Dicke model of 50 + 10 qubits

Qubits with Pauli matrices X, Y, Z form groups of N = 50 and 10, and Σₛ sums over group s. They couple to an untruncated mode through q = a + a† and yₛ = ΣₛXᵢ/√Nₛ. In units of a's quantum,
H = a†a + 0.5Σ₁Zᵢ + 0.75Σ₂Zᵢ + 0.5qy₁ + 0.6qy₂.
Enclose the ground energy E over all spin sectors, and ⟨q²⟩.

Bounds are rounded outwards (lower ones down, upper ones up), and product states' energies are rounded up. Gaps come from the printed numbers.

With |A|² = A†A, a†a = |a − a†|²/4 + q²/4 − 1/2, so the commuting coordinates x = (q, y₁, y₂) have the potential xᵀKx/4, with K = [1, 1, 1.2; 1, 0, 0; 1.2, 0, 0]. The qubits' splittings are Δ = 1, 1.5. If each group were an oscillator (Holstein–Primakoff), the squared frequencies would be the eigenvalues of diag(1, 1, 1.5)(K + diag(0, 1, 1.5)), so z³ − 4.25z² + 2.34z + 2.16 = 0 and z ≈ −0.473, 1.36, 3.36. A negative root means that ⟨X⟩ = 0 is unstable at large N, so there is no estimate. A product state with ⟨X⟩ = 0.788, 0.916, and each mode in its best Gaussian state, gives E ≤ −38.8671. Ritz's method on 5456 permutation-symmetric states about it gives E ≤ −38.9214, a gain of C ≈ 0.0543.

From below, subtract |A|²/4 for one operator A on each mode and each qubit, as if the ground state were a Gaussian in x.
For a: A = (a − a†) + 0.847q + 0.846y₁ + 1.008y₂. Its commutator leaves (0.847 − 1)/2 = −0.0765.
For a qubit of group 1: A = −icY + 1.275(X − y₁/√50) + (0.416q + 0.908y₁ − 0.433y₂)/√50. Its own X has the weight 1.275 + (0.908 − 1.275)/50 = 1.26766, so c = 1/1.26766 ≈ 0.788855 makes the commutator supply 0.5Z. In the sum over the group, Σ(X − y/√N)² = N − y² and its cross terms cancel, so the group costs 50(c² + 1.275²)/4 ≤ 28.099.
For a qubit of group 2: A = −icY + 1.936(X − y₂/√10) + (0.33q − 0.288y₁ + 1.595y₂)/√10. Its own X has the weight 1.936 + (1.595 − 1.936)/10 = 1.9019, so c = 1.5/1.9019 ≈ 0.788685, and the cost is 10(c² + 1.936²)/4 ≤ 10.9254.
Let W's rows be the linear forms in x that end each A. What is left of K is
K + diag(0, 1.275², 1.936²) − WᵀW = [0.000635, 0.00075, 0.000002; 0.00075, 0.002501, −0.000244; 0.000002, −0.000244, 0.000518].
That is positive semidefinite, with the nonzero pivots 6.4e-4, 0.0016, 4.8e-4, so E ≥ −0.0765 − 28.099 − 10.9254 = −39.1009.

With more digits, and with parts of W left out:
restriction | lower bound | gap/C | time
no x in the mode's A (adiabatic) | −39.368 | 8.2 | 20 ms
W diagonal | −40.026 | 20 | 20 ms
no q in the qubits' A | −39.182 | 4.8 | 20 ms
no y in the mode's A | −39.365 | 8.2 | 20 ms
no restriction | −39.0880 | 3.1 | 20 ms

Re-optimized squares give H + 0.01q² ≥ −38.311 and H − 0.01q² ≥ −39.9582. Subtracting E ≤ −38.9214 and dividing shows 61.04 ≤ ⟨q²⟩ ≤ 103.68 in the ground state, where a's vacuum has 1.

With one thing changed, and C taken afresh in each row:
change | product state's ⟨X⟩ | its energy | oscillator estimate | E | gap/C
mode–qubit couplings × 0.25 | 0, 0 | −32.5000000 | −32.5174947 | [−32.5174837, −32.5174777] | 3.4e-4
× 0.5 | 0, 0 | −32.50000 | −32.58134 | [−32.58101, −32.58080] | 0.0026
× 0.75 | 0.312, 0.507 | −32.615 | unstable | [−32.908, −32.844] | 0.28
× 1.5 | 0.958, 0.986 | −70.620 | unstable | [−70.742, −70.633] | 8.4
× 2 | 0.987, 0.996 | −120.4377 | unstable | [−120.5106, −120.4424] | 15
each N × 4 | 0.788, 0.916 | −155.468 | unstable | [−155.689, −155.522] | 3.1
each N × 20 | 0.788, 0.916 | −777.343 | unstable | [−777.564, −777.397] | 3.1